A particle in a heptomino

· · · A
B · C D
E F G ·

A to G are unit squares. Bound the lowest eigenvalue λ of the continuum −∇² in the lettered region, with ψ = 0 on its walls. Which shared edges matter most to the lower bound?

Bounds are rounded outwards (lower ones down, upper ones up). Gaps, losses and percentages come from the printed bounds.

Enlarging the region lowers λ, so the enclosing 4×3 box gives λ ≥ π²(1/16 + 1/9) ≥ 1.713. Rounding it into a disc of the same area 7 also lowers it (Faber–Krahn), so λ ≥ 2.4048²π/7 ≥ 2.595. Along a wall-to-wall chord of length ℓ, the kinetic energy is at least π²/ℓ² per unit probability. Summed over the axis-parallel chords through a point, 1/ℓ² is 1/9 + 1/4 = 13/36 in E and G; 1/4 + 1/4 = 1/2 in C and D; 1/9 + 1 = 10/9 in F; 1/4 + 1 = 5/4 in A and B. So λ ≥ 13π²/36 ≥ 3.564.

The inscribed 3×1 rectangle EFG gives λ ≤ 10π²/9 ≤ 10.97. A better trial state mixes the normalized ground states of four rectangles, each extended by zero: u₁ on EFG (3×1, level 10.97), u₂ on BE (1×2, level 12.34), u₃ on CD (2×1, level 12.34) and u₄ on CG (1×2, level 12.34). Where they overlap, (∫uᵢuⱼ, ∫∇uᵢ·∇uⱼ) is (0.214, 0.767) for u₁u₂ and u₁u₄; (0.360, 1.78) for u₃u₄. These are rounded to the safe side, and ψ = 10u₁ + 5u₂ + 4u₃ + 7u₄ has ∫ψ² ≥ 261.52 and ∫|∇ψ|² ≤ 2491.36, so λ ≤ 9.527.

Hersch's method gives each shared edge its own number p, and adds p∫ψ² over that edge to the energy on one side and −p∫ψ² on the other, which changes nothing in total. Each square then separates into intervals with these Robin coefficients at their ends (∞ at walls), and λ is at least the lowest square's level. The table gives each interval's two coefficients and its ground state, with rounded constants and coordinates measured within the square, and adds up the exact levels, each rounded down.

square | x ends: ground state | y ends: ground state | level ≥
A | (∞, ∞): sin(πx) | (−1.9, ∞): sinh(1.80(1−y)) | 9.86 − 3.24 = 6.62
B | (∞, ∞): sin(πx) | (−1.9, ∞): sinh(1.80(1−y)) | 9.86 − 3.24 = 6.62
C | (∞, 0.5): sin(1.84x) | (0.4, ∞): sin(1.79(1−y)) | 3.37 + 3.20 = 6.57
D | (−0.5, ∞): sin(1.17(1−x)) | (∞, 1.9): sin(2.27y) | 1.35 + 5.14 = 6.49
E | (∞, −0.5): sin(1.17x) | (∞, 1.9): sin(2.27y) | 1.35 + 5.14 = 6.49
F | (0.5, −1.7): cosh(1.76x + 0.29) | (∞, ∞): sin(πy) | −3.09 + 9.86 = 6.77
G | (1.7, ∞): sin(2.22(1−x)) | (∞, −0.4): sin(1.26y) | 4.94 + 1.59 = 6.53

Hence λ ≥ 6.49, set by D and E. Subdividing tightens this. Each row below uses the optimal p on its grid for the lower bound, and Rayleigh–Ritz with piecewise biquadratic functions for the upper one. Graded parts grow as 1:3:5:… from both ends.

parts per side | numbers p | functions | lower | upper | gap/upper | time
1 | 6 | 13 | 6.56 | 8.43 | 22% | 7 ms
2 equal | 40 | 81 | 7.32 | 8.30 | 12% | 10 ms
4 equal | 192 | 385 | 7.77 | 8.22 | 5.5% | 30 ms
8 equal | 832 | 1665 | 7.99 | 8.19 | 2.4% | 80 ms
8 graded | 832 | 1665 | 8.06 | 8.17 | 1.3% | 80 ms
16 graded | 3456 | 6913 | 8.137 | 8.167 | 0.37% | 0.4 s

The certificate's 6.49 closes 64% of the gap between the chords' 3.564 and the upper bound 8.167.

The undivided squares give 6.569 with optimal p. Here one edge at a time is held at p = 0, a plain Neumann cut, and the others are re-optimized.

edge | size of its best p | λ ≥ | loss
A–D | 1.92 | 5.621 | 0.948
F–G | 1.76 | 5.635 | 0.934
C–D | 0.48 | 6.097 | 0.472
C–G | 0.42 | 6.135 | 0.434
B–E | 1.92 | 6.509 | 0.060
E–F | 0.48 | 6.559 | 0.010